A one-dimensional cluster A₃B₂ with contact forces

The real line holds three bosons A of mass 1 and two bosons B of mass 1. H = Σpᵢ²/2mᵢ + Σgᵢⱼδ(xᵢ − xⱼ) over ten pairs (ħ = 1), where g(AA) = −1, g(AB) = −1 and g(BB) = −4. Is A₃B₂ stable, and where is the bottom E of its spectrum?

Decimal bounds, including those on the margin of stability, are rounded outwards (lower ones down, upper ones up). Percentages come from the printed bounds.

A pair of reduced mass μ has the cusp exp(−κ|x|), with κ = −μg: κ(AA) = 1 × 1/2 = 1/2, κ(AB) = 1 × 1/2 = 1/2 and κ(BB) = 4 × 1/2 = 2. So A₂ is bound at −½ × 1/2 × 1 = −1/4, AB is bound at −½ × 1/2 × 1 = −1/4 and B₂ is bound at −½ × 2 × 4 = −4.

Hall–Post: the internal kinetic energy is the sum of the pairs' relative ones with weights (mᵢ + mⱼ)/5, and each weight divides that pair's energy. That gives E ≥ −3 × (1/4)/(2/5) − 6 × (1/4)/(2/5) − 4/(2/5) = −125/8 = −15.6250.

Barta: E is at least the least Hψ/ψ of any positive ψ. The product ψ of the ten cusps cancels every δ, and decays in each gap at the rate a = Σκ of the pairs spanning it. With vᵢ = −∂ᵢ ln ψ/mᵢ, the six orderings up to reflection have
ordering | a | v | Hψ/ψ = −Σ½mv² | probability
AAABB | 2, 3, 3, 7/2 | −2, −1, 0, −1/2, 7/2 | −2 − 1/2 − 1/8 − 49/8 = −35/4 | 63/239
AABAB | 2, 3, 9/2, 7/2 | −2, −1, −3/2, 1, 7/2 | −2 − 1/2 − 9/8 − 1/2 − 49/8 = −41/4 | 42/239
AABBA | 2, 3, 9/2, 2 | −2, −1, −3/2, 5/2, 2 | −2 − 1/2 − 9/8 − 25/8 − 2 = −35/4 | 147/478
ABAAB | 2, 9/2, 9/2, 7/2 | −2, −5/2, 0, 1, 7/2 | −2 − 25/8 − 1/2 − 49/8 = −47/4 | 28/239
ABABA | 2, 9/2, 9/2, 2 | −2, −5/2, 0, 5/2, 2 | −2 − 25/8 − 25/8 − 2 = −41/4 | 49/478
BAAAB | 7/2, 9/2, 9/2, 7/2 | −7/2, −1, 0, 1, 7/2 | −49/8 − 1/2 − 1/2 − 49/8 = −53/4 | 8/239
The least value, in BAAAB, proves E ≥ −53/4 = −13.2500. The probabilities go as 1/Πa, halved for ABABA and BAAAB with no separate mirror image, and averaging gives E ≤ −2311/239 ≤ −9.6694.

The v need not be a gradient. Squaring ∂ᵢ + mᵢvᵢ proves E ≥ −max Σ½mv² whenever the separation speeds of two neighbours, before and after their exchange, add up to at least −2g: 2 for AA, 2 for AB and 8 for BB. The optimum rounds to this, with v reversed and negated in mirror images.
ordering | v | Σ½mv²
AAABB | −2.12, −1.12, −0.12, −0.31, 3.69 | 9.7377
AABAB | −2.12, −1.12, −1.17, 1.02, 3.37 | 9.7575
AABBA | −2.16, −1.16, −1.44, 2.56, 2.21 | 9.76125
ABAAB | −2.09, −2.05, 0, 1, 3.15 | 9.74655
ABABA | −2.13, −2.28, 0, 2.28, 2.13 | 9.7353
BAAAB | −2.96, −1, 0, 1, 2.96 | 9.7616
In AABBA, for instance, AA has 2 × 1 = 2, AB has −0.28 + 2.28 = 2 with ABABA, BB has 2 × 4 = 8 and BA has −0.35 + 2.35 = 2 with AABAB. Hence E ≥ −9.7616.

For an upper bound, let the rate in a gap depend freely on the two groups that it separates: a = 2.1 for A–A₂B₂, 3.5 for B–A₃B, 3.2 for A₂–AB₂, 4.5 for AB–A₂B and 3.2 for B₂–A₃.
ordering | probability, rounded to sum to 1 | v | Σ½mv² | contacts Σga
AAABB | 0.2516 | −2.1, −1.1, 0, −0.3, 3.5 | 8.980 | −2.1 − 3.2 − 3.2 − 14 = −22.5
AABAB | 0.1789 | −2.1, −1.1, −1.3, 1, 3.5 | 10.28 | −2.1 − 3.2 − 4.5 − 3.5 = −13.3
AABBA | 0.2981 | −2.1, −1.1, −1.3, 2.4, 2.1 | 8.740 | −2.1 − 3.2 − 18 − 2.1 = −25.4
ABAAB | 0.1272 | −2.1, −2.4, 0, 1, 3.5 | 11.71 | −2.1 − 4.5 − 4.5 − 3.5 = −14.6
ABABA | 0.1060 | −2.1, −2.4, 0, 2.4, 2.1 | 10.17 | −2.1 − 4.5 − 4.5 − 2.1 = −13.2
BAAAB | 0.0382 | −3.5, −1, 0, 1, 3.5 | 13.25 | −3.5 − 4.5 − 4.5 − 3.5 = −16
The unrounded entries give E ≤ −9.7024, and sums of 3, 8 and 24 such functions, with identical particles told apart and then symmetrized, give −9.7122, −9.7242 and −9.7260 (3.9 s).

Against E ≤ −9.7260, relative gaps are 61% for Hall–Post, 36% for Barta and 0.25% for the unrounded v, whose bound is −9.7502 (20 ms). Uncertified, the optimum's multipliers (and the trial state) give probability 0.280 (0.291) to AABBA, 0.238 (0.244) to AAABB and 0.183 (0.180) to AABAB, the trial state's three likeliest orderings, while ⟨δ⟩ is 1.09 (1.09) for AA, 1.23 (1.23) for AB and 2.21 (2.21) for BB.

The same bound on the fragments gives thresholds of at least −6.8690 for A + A₂B₂, at least −5.2795 for A₂ + AB₂, −5 for B₂ + A₃, −5/2 for B + A₃B and −5/4 for AB + A₂B. So A₃B₂ is stable, by at least 2.8570, or about 29% of |E|.